Closed walks for free fermions on an infinite decorated chain of four sites per cell

Each site has one fermion mode, and the number of particles is free. H is the sum of h over all shifts of the site numbers by multiples of 4. Enclose the ground-state energy per cell, e₀, for
  (a) h = (−c₁†c₂ + c₁†c₃ − c₁†c₄ + c₁†c₅ − c₃†c₆ − c₄†c₅ − c₄†c₆ + c₄†c₇ + h.c.) + c₁†c₁ + c₂†c₂ + c₃†c₃ + c₄†c₄
  (b) h = (−2c₁†c₂ − c₁†c₃ + c₁†c₄ − c₁†c₅ + c₃†c₆ − c₄†c₅ + c₄†c₆ − c₄†c₇ + h.c.) − c₁†c₁ + c₂†c₂ + c₃†c₃ − c₄†c₄
  (c) h = (−c₁†c₂ − 2c₁†c₃ − c₁†c₄ − c₁†c₅ − 2c₃†c₆ − c₄†c₅ − 2c₄†c₆ − c₄†c₇ + h.c.) + 2c₁†c₁ + c₂†c₂ + 2c₄†c₄

Bounds, including intermediate ones, are rounded outwards (lower ones down, upper ones up). Percentages come from the rounded numbers as printed.

(a) Let T be the one-particle matrix, with traces per cell. Filling its negative levels gives e₀ = (tr T − S)/2, with S = tr |T|. S is bounded through the traces of powers of T, which are sums over closed walks. Here tr T = 4. Applied to each site's unit vector, T, T² and T³ give the nonzero amplitudes (with × marking repeats)
  site 1: {−1 ×3, 1 ×4}, {−3, −1 ×6, 1 ×3, 2, 3 ×2, 7}, {−12, −9 ×2, −5, −3, −2 ×2, −1 ×3, 1 ×2, 2, 5 ×3, 8, 16 ×2, 19}
  site 2: {−1 ×3, 1}, {−2 ×2, −1 ×5, 1, 4}, {−9, −8, −5, −4, −3, −2 ×2, −1, 1, 2 ×2, 3, 8}
  site 3: {−1, 1 ×3}, {−2 ×2, 1 ×2, 2, 4}, {−8, −4, −2, −1, 2 ×3, 5, 6, 8 ×2}
  site 4: {−1 ×3, 1 ×2}, {−3, −1 ×5, 1 ×4, 5}, {−12, −9, −5 ×2, −2 ×3, −1 ×3, 1 ×3, 3, 4 ×2, 6, 11}
Their squared norms add up to tr T² = 7 + 4 + 4 + 5 = 20, tr T⁴ = 89 + 30 + 30 + 43 = 192 and tr T⁶ = 1369 + 286 + 286 + 491 = 2432. By Hölder's inequality, √((tr T²)³/tr T⁴) ≤ S ≤ √(n tr T²) for n sites. That is √(20³/192) ≤ S ≤ √(4·20), or 6.4549 ≤ S ≤ 8.9443.

By the rows' sums of absolute values, every level has a size x between 0 and 7. Sum over the levels a polynomial that is nonnegative there, and whose only odd power is x:
  (x − 2)²(7 − x)(x + 11) = −x⁴ + 89x² − 324x + 308, so S ≤ (−192 + 89·20 + 308·4)/324 = 235/27 ≤ 8.7038
  (x² − 5x + 5)²(x² + 10x + 30) = x⁶ − 35x⁴ + 575x² − 1250x + 750, so S ≤ (2432 − 35·192 + 575·20 + 750·4)/1250 = 8.1696
  x(x − 3)²(7 − x)(13x² + 169x + 600) = −13x⁶ + 934x⁴ − 19953x² + 37800x, so S ≥ (13·2432 − 934·192 + 19953·20)/37800 ≥ 6.6494
Finally, e₀ = (4 − S)/2.

Hence −2.0848 ≤ e₀ ≤ −1.3247, a gap of 23% of the upper bound's depth below the spectrum's mean (at 2). A grid of wavevectors gives −1.831 (uncertified).

(b) Here tr T = 0. Applied to each site's unit vector, T, T² and T³ give the nonzero amplitudes
  site 1: {−2, −1 ×5, 1}, {−1 ×4, 1 ×6, 2 ×2, 10}, {−22, −16 ×2, −12, −11, −7, −4, −3, −2, −1 ×5, 1 ×4, 2, 12}
  site 2: {−2, 1 ×3}, {−2, −1 ×2, 1, 2 ×4, 7}, {−22, −5 ×2, −3 ×2, −2, −1, 1, 2, 7, 8, 13}
  site 3: {−1 ×2, 1 ×2}, {−1, 1 ×3, 2, 4}, {−7, −5, −4, −1, 1 ×3, 4 ×2, 8}
  site 4: {−1 ×3, 1 ×2}, {−2, −1 ×5, 1 ×2, 2, 5}, {−11, −5 ×2, −3, −1 ×5, 1 ×4, 2 ×2, 4, 7, 12}
So tr T² = 10 + 7 + 4 + 5 = 26, tr T⁴ = 118 + 72 + 24 + 40 = 254 and tr T⁶ = 1496 + 844 + 190 + 406 = 2936. By Hölder's inequality, √(26³/254) ≤ S ≤ √(4·26), or 8.3184 ≤ S ≤ 10.1981.

Now x ≤ 8:
  (2x − 5)²(8 − x)(x + 13) = −4x⁴ + 491x² − 2205x + 2600, so S ≤ (−4·254 + 491·26 + 2600·4)/2205 = 4430/441 ≤ 10.0454
  (x² − 5x + 5)²(x² + 10x + 30) = x⁶ − 35x⁴ + 575x² − 1250x + 750, so S ≤ (2936 − 35·254 + 575·26 + 750·4)/1250 = 9.5968
  x(x − 3)²(8 − x)(7x² + 98x + 363) = −7x⁶ + 610x⁴ − 13635x² + 26136x, so S ≥ (7·2936 − 610·254 + 13635·26)/26136 ≥ 8.4221
Finally, e₀ = −S/2.

Hence −4.7984 ≤ e₀ ≤ −4.2110, a gap of 14% of the upper bound's depth below the spectrum's mean (at 0). A grid of wavevectors gives −4.735.

(c) Here tr T = 5. Applied to each site's unit vector, T, T² and T³ give the nonzero amplitudes
  site 1: {−2, −1 ×5, 2}, {−3 ×4, −1, 1 ×6, 3, 4, 7, 13}, {−41, −33, −31 ×2, −24, −9, −4, −3 ×2, −2, −1 ×5, 2, 4 ×3, 7, 9, 22, 41}
  site 2: {−2 ×2, −1, 1}, {−5, −2, −1, 1 ×2, 2, 4, 7, 10}, {−40, −36, −24, −11 ×2, −9, −3, −1 ×3, 2 ×2, 7, 22, 25}
  site 3: {−2 ×2, −1}, {−3, −2, 3, 4 ×2, 6, 9}, {−41, −36, −17, −14 ×2, −4 ×2, −3 ×3, 7 ×2, 9, 10, 15}
  site 4: {−2, −1 ×3, 2}, {−5, −3, 1 ×6, 2, 6, 11}, {−40, −33, −17, −4 ×3, −3 ×2, −2, −1 ×6, 2, 4, 15, 34}
So tr T² = 13 + 10 + 9 + 11 = 43, tr T⁴ = 286 + 201 + 171 + 201 = 859 and tr T⁶ = 7739 + 4973 + 4221 + 4455 = 21388. By Hölder's inequality, √(43³/859) ≤ S ≤ √(4·43), or 9.6206 ≤ S ≤ 13.1149.

Now x ≤ 9:
  (x − 3)²(9 − x)(x + 15) = −x⁴ + 162x² − 864x + 1215, so S ≤ (−859 + 162·43 + 1215·4)/864 ≤ 12.6933
  (x² − 7x + 10)²(x² + 14x + 59) = x⁶ − 68x⁴ + 2211x² − 6860x + 5900, so S ≤ (21388 − 68·859 + 2211·43 + 5900·4)/6860 ≤ 11.9022
Finally, e₀ = (5 − S)/2.

Hence −3.4511 ≤ e₀ ≤ −2.3103, a gap of 24% of the upper bound's depth below the spectrum's mean (at 5/2). A grid of wavevectors gives −3.171.